An angle-dependent inverse-square term in two dimensions

(a) In polar coordinates in two dimensions, let K = −∇² + r² + V(θ)/r² with V = 1 − (1/10) cos θ + (1/5) cos 2θ (ħ²/2m = 1). Decide whether K is bounded below among states odd in θ, and if so enclose its lowest energy E₀ there.
(b) As in (a), with V = 1 − (1/2) cos θ + (1/5) cos 2θ.
(c) As in (a), with V = 1 − 2 cos θ + (1/5) cos 2θ.

Bounds are rounded outwards (lower ones down, upper ones up). Gaps and percentages come from the rounded numbers as printed.

(a) Let Λ be the lowest level among states odd in θ of the angular operator H = −d²/dθ² + V. The radial problem has Λ/r², so by Hardy's inequality K is bounded below in this sector if Λ > 0, and not if Λ < 0. Writing ψ = f(θ) sin θ turns H into −Δ + V on f, where Δf = f″ + 2f′ cot θ, with weight sin²θ, and V gains the constant 1. With c = cos θ ∈ [−1, 1] and the constant 1 included, V = 2c²/5 − c/10 + 9/5.

For real W(θ), integrating ‖f′ + Wf‖² by parts gives H = A†A + U, with A = d/dθ + W and U = V + div W − W², where div W = W′ + 2W cot θ. As A†A ≥ 0, Λ ≥ inf U, and a number lies under U if the difference can be written with no negative term. With W = ac sin θ, U = a²c⁴ + (−a² + 4a + 2/5)c² − c/10 + 9/5 − a, and inf U is largest near a = −0.0740. For W = −(c/15) sin θ,
  div W = 1/15 − 4c²/15 and W² = c²/225 − c⁴/225
  U = c⁴/225 + 29c²/225 − c/10 + 28/15
  U − 46/25 = c⁴/225 + 29c²/225 − c/10 + 2/75 = (3/32)(c − 8/15)² + c⁴/225 + 253c²/7200 ≥ 0
so Λ ≥ 46/25 = 1.84.

Take f = 1 + c/15, so that f′ = −(1/15) sin θ. Averaging over the normalized measure, ⟨cⁿ⁺²⟩/⟨cⁿ⟩ = (n + 1)/(n + 4) and odd moments vanish, so ⟨c²⟩ = 1/4 and ⟨c⁴⟩ = 1/8. Then
  norm = ⟨c²/225 + 2c/15 + 1⟩ = 1/900 + 1 = 901/900
  kinetic = ⟨−c²/225 + 1/225⟩ = −1/900 + 1/225 = 1/300
  potential = ⟨2c⁴/1125 + 119c³/2250 + 148c²/375 + 7c/50 + 9/5⟩ = 1/4500 + 37/375 + 9/5 = 1709/900
and Λ ≤ (1/300 + 1709/900)/(901/900) = 1712/901 < 1.901.

So K is bounded below in this sector. Its Friedrichs extension has E₀ = 2(1 + √Λ), which increases with Λ: E₀ ≥ 2(1 + √(46/25)) = 2 + 2√46/5 > 4.712 and E₀ ≤ 2(1 + √(1712/901)) = 2 + 8√96407/901 < 4.757.

So 4.712 ≤ E₀ ≤ 4.757, a gap of 0.95% of E₀ itself. Numerically (uncertified) E₀ ≈ 4.7553. On the same scale the lower bound misses it by 0.91%, and the upper by 0.036%.

(b) With c = cos θ ∈ [−1, 1] and the constant 1 included, V = 2c²/5 − c/2 + 9/5.

With W = a sin θ, U = (a² + 2/5)c² + (3a − 1/2)c + 9/5 − a², and inf U is largest near a = 0.141. For W = (1/6) sin θ,
  div W = c/2 and W² = 1/36 − c²/36
  U = 77c²/180 + 319/180
  U − 319/180 = 77c²/180 ≥ 0
so Λ ≥ 319/180 > 1.7722.

Take f = 1 + c/6, so that f′ = −(1/6) sin θ. Averaging over the normalized measure, ⟨cⁿ⁺²⟩/⟨cⁿ⟩ = (n + 1)/(n + 4) and odd moments vanish, so ⟨c²⟩ = 1/4 and ⟨c⁴⟩ = 1/8. Then
  norm = ⟨c²/36 + c/3 + 1⟩ = 1/144 + 1 = 145/144
  kinetic = ⟨−c²/36 + 1/36⟩ = −1/144 + 1/36 = 1/48
  potential = ⟨c⁴/90 + 43c³/360 + 17c²/60 + c/10 + 9/5⟩ = 1/720 + 17/240 + 9/5 = 337/180
and Λ ≤ (1/48 + 337/180)/(145/144) = 47/25 = 1.88.

So K is bounded below in this sector. Its Friedrichs extension has E₀ = 2(1 + √Λ), which increases with Λ: E₀ ≥ 2(1 + √(319/180)) = 2 + √1595/15 > 4.6624 and E₀ ≤ 2(1 + √(47/25)) = 2 + 2√47/5 < 4.7423.

So 4.6624 ≤ E₀ ≤ 4.7423, a gap of 1.7% of E₀ itself. Numerically (uncertified) E₀ ≈ 4.74166. On the same scale the lower bound misses it by 1.7%, and the upper by 0.013%.

(c) With c = cos θ ∈ [−1, 1] and the constant 1 included, V = 2c²/5 − 2c + 9/5.

With W = (bc + a) sin θ, U = b²c⁴ + 2abc³ + (a² − b² + 4b + 2/5)c² + (−2ab + 3a − 2)c − a² − b + 9/5, and inf U is largest near a = 0.604 and b = −0.144. For W = (3/5 − 17c/120) sin θ,
  div W = −17c²/30 + 9c/5 + 17/120 and W² = −289c⁴/14400 + 17c³/100 − 979c²/2880 − 17c/100 + 9/25
  U = 289c⁴/14400 − 17c³/100 + 499c²/2880 − 3c/100 + 949/600
  U − 63/40 = (1 − c)[(49/2400)(c − 4/7)² + c²(373/2880 − 289c/14400)] ≥ 0
so Λ ≥ 63/40 = 1.575.

Take f = 1 + 3c/5 + c²/10, so that f′ = (−c/5 − 3/5) sin θ. Averaging over the normalized measure, ⟨cⁿ⁺²⟩/⟨cⁿ⟩ = (n + 1)/(n + 4) and odd moments vanish, so ⟨c²⟩ = 1/4, ⟨c⁴⟩ = 1/8 and ⟨c⁶⟩ = 5/64. Then
  norm = ⟨c⁴/100 + 3c³/25 + 14c²/25 + 6c/5 + 1⟩ = 1/800 + 7/50 + 1 = 913/800
  kinetic = ⟨−c⁴/25 − 6c³/25 − 8c²/25 + 6c/25 + 9/25⟩ = −1/200 − 2/25 + 9/25 = 11/40
  potential = ⟨c⁶/250 + 7c⁵/250 + c⁴/500 − 53c³/125 − 124c²/125 + 4c/25 + 9/5⟩ = 1/3200 + 1/4000 − 31/125 + 9/5 = 24841/16000
and Λ ≤ (11/40 + 24841/16000)/(913/800) = 29241/18260 < 1.60137.

So K is bounded below in this sector. Its Friedrichs extension has E₀ = 2(1 + √Λ), which increases with Λ: E₀ ≥ 2(1 + √(63/40)) = 2 + 3√70/10 > 4.50998 and E₀ ≤ 2(1 + √(29241/18260)) < 4.53091.

So 4.50998 ≤ E₀ ≤ 4.53091, a gap of 0.46% of E₀ itself. Numerically (uncertified) E₀ ≈ 4.530714. On the same scale the lower bound misses it by 0.46%, and the upper by 0.0043%.